Completing the square for He₄H₃¹⁰⁺ as a piece of the face-centred cubic lattice

Nuclei 1–7, of charges 1, 2, 2, 1, 2, 2, 1, are fixed at (0,1,1), (1,1,0), (1,1,2), (2,1,1), (3,0,1), (3,2,1) and (4,1,1), in units of 1.2/√2. An electron in ℝ³, at distances r₁, …, r₇ from them, has H = −½Δ − 1/r₁ − 2/r₂ − 2/r₃ − 1/r₄ − 2/r₅ − 2/r₆ − 1/r₇ in atomic units. We bound its ground energy E from below by an inequality that holds point by point.

Bounds are rounded outwards (lower ones down, upper ones up). Gaps, and the percentages of them closed, come from the printed numbers.

For any real vector field F, ‖∇ψ + Fψ‖² ≥ 0 shows that E is at least the infimum of W = V + ½div F − ½|F|², V being H's potential. With unit vectors uᵢ pointing away from the nuclei, div uᵢ = 2/rᵢ. So F = u₁ + 2u₂ + 2u₃ + u₄ + 2u₅ + 2u₆ + u₇ cancels V exactly, but reaches |F| = 11 far away and proves only E ≥ −60.5.

The point group D₂d makes the sites within {1,7} and {2,3,5,6} equivalent. The distances are
site | to 1 | to 2 | to 3 | to 4 | to 5 | to 6 | to 7
1 | 0 | 1.2 | 1.2 | 1.70 | 2.68 | 2.68 | 3.39
2 | 1.2 | 0 | 1.70 | 1.2 | 2.08 | 2.08 | 2.68
4 | 1.70 | 1.2 | 1.2 | 0 | 1.2 | 1.2 | 1.70

Keep those cusps but let F = Σ fᵢuᵢ weaken with tᵢ = rᵢ/(rᵢ + 1.5). Then V + ½div F = Σ [(fᵢ − Zᵢ)/rᵢ + ½uᵢ·∇fᵢ], Zᵢ being the charges. Tuning the coefficients, and then searching among round ones nearby, gives
f₁ = 1 − 2t₁ − 3.5t₁² − 0.5t₁(t₂+t₃) − t₁t₄ − 0.5t₁(t₅+t₆) + 1.5t₁t₇,
f₂ = 2 − 4.5t₂ − 4.5t₂² + t₂t₁ + 2t₂t₃ + 2.5t₂t₄ + t₂(t₅+t₆) + 0.5t₂t₇,
f₄ = 1 − 2t₄ − 0.5t₄² + 0.5t₄(t₁+t₇) + 3t₄(t₂+t₃+t₅+t₆),
and the others by symmetry. Far away every t is 1, so Σ fᵢ = 2×(−6) + 4×1 + 11.5 = 3.5 and W = −6.125. At some nearer points, in floating point, with W from the two rounded columns before it:
point | all tᵢ | all fᵢ | V + ½div F | ½F² | W
midway 1–2 | 0.29 0.29 0.47 0.47 0.61 0.61 0.67 | 0.01 1.48 0.57 2.96 0.01 0.01 −2.58 | −6.701 | 1.127 | −7.828
midway 2–4 | 0.47 0.29 0.47 0.29 0.51 0.51 0.59 | −0.86 1.33 0.33 2.07 0.21 0.21 −1.68 | −7.797 | 0.061 | −7.858
midway 2–3 | 0.36 0.36 0.36 0.36 0.56 0.56 0.63 | −0.30 1.02 1.02 2.38 0.07 0.07 −2.11 | −7.800 | 0.243 | −8.043
midway 2–5 | 0.55 0.41 0.51 0.29 0.41 0.51 0.55 | −1.35 0.83 0.18 2.13 0.83 0.18 −1.35 | −7.204 | 1.128 | −8.332
midway 1–5 | 0.47 0.41 0.41 0.29 0.47 0.55 0.59 | −0.87 0.76 0.76 2.11 0.50 0.01 −1.69 | −7.483 | 1.055 | −8.538
At a nucleus W stays finite, but can depend on the direction of approach: −7.72 ± 0.47 at 1, −8.14 ± 0.35 at 2 and −8.47 at 4. The lowest value that a search finds is −8.626, at the distances 1.2, 1.1, 1.1, 0.97, 2.2, 1.6, 2.5 from the nuclei. Points prove nothing between them, so interval arithmetic covers space, up to symmetry, with about 70000 boxes, and proves W ≥ −8.63 in all of them and beyond. Hence E ≥ −8.63.

W is concave in the coefficients, so tuning them is a convex problem. The proved floors below come from unrounded coefficients, tuned with a penalty on their size and a margin far away to spare boxes; the last column is the optimum without those, on sample points and uncertified. If ten million boxes give no proof, the penalty is raised, and the table counts only the last try. Gaps are measured from the top of −8.2159 ≤ E ≤ −8.2061, which 16 Sturmian shells give in 4.4 s.
terms in fᵢ | coefficients | E ≥ | gap/(−E) | boxes | time | optimum
tᵢ | 3 | −11.5 | 40% | 4000 | 0.8 s | −11.4
up to tᵢ² | 6 | −9.93 | 21% | 1000000 | 3.8 s | −9.88
up to tᵢ⁴ | 12 | −8.93 | 8.8% | 700000 | 3.2 s | −8.81
up to tᵢ², tᵢtⱼ | 17 | −8.41 | 2.5% | 6000000 | 59 s | −8.39
up to tᵢ³, tᵢtⱼ | 20 | −8.38 | 2.1% | 4000000 | 40 s | −8.29
up to tᵢ⁴, tᵢtⱼ, tᵢ²tⱼ, tᵢtⱼ² | 45 | −8.285 | 0.96% | 8000000 | 89 s | −8.228

From the optimum −9.88, two more powers of tᵢ close 64% of the gap, and the products tᵢtⱼ instead close 89%. Leaving out one product and its symmetric partners widens the fourth row's optimal gap by under a fifth for t₁t₂ (1.2 apart), t₁t₄ (1.70 apart), t₁t₅ (2.68 apart), t₁t₇ (3.39 apart), t₂t₃ (1.70 apart), t₂t₄ (1.2 apart) or t₂t₅ (2.08 apart).